Nucleation of superconductivity in a film in a stepped magnetic field

The linearized Ginzburg–Landau operator H = −∂²/∂x² + (−i∂/∂y − A(x))² acts in the continuum strip, with ∂ψ/∂x = 0 at x = 0 and ∂ψ/∂x = 0 at x = 2.5. The field B = A′ is 0.5 for 0 < x < 1 and 1 for 1 < x < 2.5, and A(0) = 0. Enclose E, the bottom of the spectrum.

Bounds are rounded outwards (lower ones down, upper ones up), and the least values of G and the parabolas' minima are rounded down. Gaps come from the printed numbers.

Here A = ½x and x − 0.5 in turn. For ψ = e^(iky)f(x), the potential for f is (A − k)², with lowest level E(k).

From above, take f = 63 + 4x − 4x² on 0 < x < 2.5.
x | ∫f² | ∫f′² | ∫Af² | ∫A²f²
0 to 1 | 60803/15 | 16/3 | 60803/60 | 141577/420
1 to 2.5 | 49023/10 | 168 | 46485/8 | 2175867/280
The best k is ⟨A⟩ ≈ 0.7620, with energy 0.0194 + 0.9053 − 0.5806, so E ≤ 0.345.

At k = 0.7, for any continuous F, expanding ∫(f′ + Ff)² ≥ 0 bounds E(k) by the least of G = F′ − F² + (A − 0.7)².
x | F | G | least
0 to 0.25 | −0.08x | 0.41 − 0.7x + 0.2436x² | 0.250
0.25 to 0.5 | −0.03 + 0.04x | 0.5291 − 0.6976x + 0.2484x² | 0.242
0.5 to 0.75 | −0.09 + 0.16x | 0.6419 − 0.6712x + 0.2244x² | 0.264
0.75 to 1 | −0.12 + 0.2x | 0.6756 − 0.652x + 0.21x² | 0.233
1 to 1.25 | −0.2 + 0.28x | 1.68 − 2.288x + 0.9216x² | 0.259
1.25 to 1.5 | −0.2 + 0.28x | 1.68 − 2.288x + 0.9216x² | 0.260
1.5 to 1.75 | −0.08 + 0.2x | 1.6336 − 2.368x + 0.96x² | 0.241
1.75 to 2 | 0.2 + 0.04x | 1.44 − 2.416x + 0.9984x² | 0.269
2 to 2.25 | 0.92 − 0.32x | 0.2736 − 1.8112x + 0.8976x² | 0.241
2.25 to 2.5 | 2 − 0.8x | −3.36 + 0.8x + 0.36x² | 0.262
The boundary terms have the right sign, as F(0) = 0 ≥ 0 and F(2.5) = 0 ≤ 0, so E(0.7) ≥ 0.233, against an uncertified estimate of 0.336.

A ranges from 0 to 2, and beyond those k the potential only rises. In between, E(k) − k² is a minimum of functions linear in k, so it's concave and lies above its chords. Fine step potentials bound E(k) at each node:
k | E(k) ≥ | parabola below E back to the last node (rounded) | its minimum
0 | 0.590 | – | –
0.5 | 0.351 | k² − 0.9780k + 0.5900 | 0.350 at 0.49
0.6 | 0.339 | k² − 1.2200k + 0.7110 | 0.339 at 0.6
0.68 | 0.336 | k² − 1.3175k + 0.7695 | 0.335 at 0.659
0.73 | 0.336 | k² − 1.4100k + 0.8324 | 0.335 at 0.705
0.9 | 0.350 | k² − 1.5476k + 0.9329 | 0.334 at 0.77
1.2 | 0.412 | k² − 1.8933k + 1.2440 | 0.347 at 0.95
2 | 0.959 | k² − 2.5163k + 1.9915 | 0.408 at 1.26
The weakest stretch, 0.73 to 0.9, gives E ≥ 0.334.

Finite elements at k = 0.694 give E ≤ 0.336507. Adding nodes where the bound is weakest, with each E(k) bounded to five places:
nodes | weakest k | lower | gap/max abs(B) | seconds
2 | 0.91 | −0.24 | 0.58 | 0.05
4 | 1.17 | 0.275 | 0.062 | 0.09
7 | 0.68 | 0.3340 | 0.0025 | 0.1
11 | 0.69 | 0.33639 | 1.2e-4 | 0.2
12 | 0.71 | 0.336418 | 8.9e-5 | 0.2
With 12 nodes, the parabolas stay above the unrounded upper bound outside [0.68, 0.73], so any minimizing k lies there.

At k = 0.694, ⟨x⟩ ≈ 1.07, ⟨(A − k)²⟩ ≈ 0.297 and E″ ≈ 0.74, and the regions hold 0.4994 and 0.5006 of the state (uncertified). The commutator bound H ≥ B ≥ 0.5 is false here, as it omits a boundary term.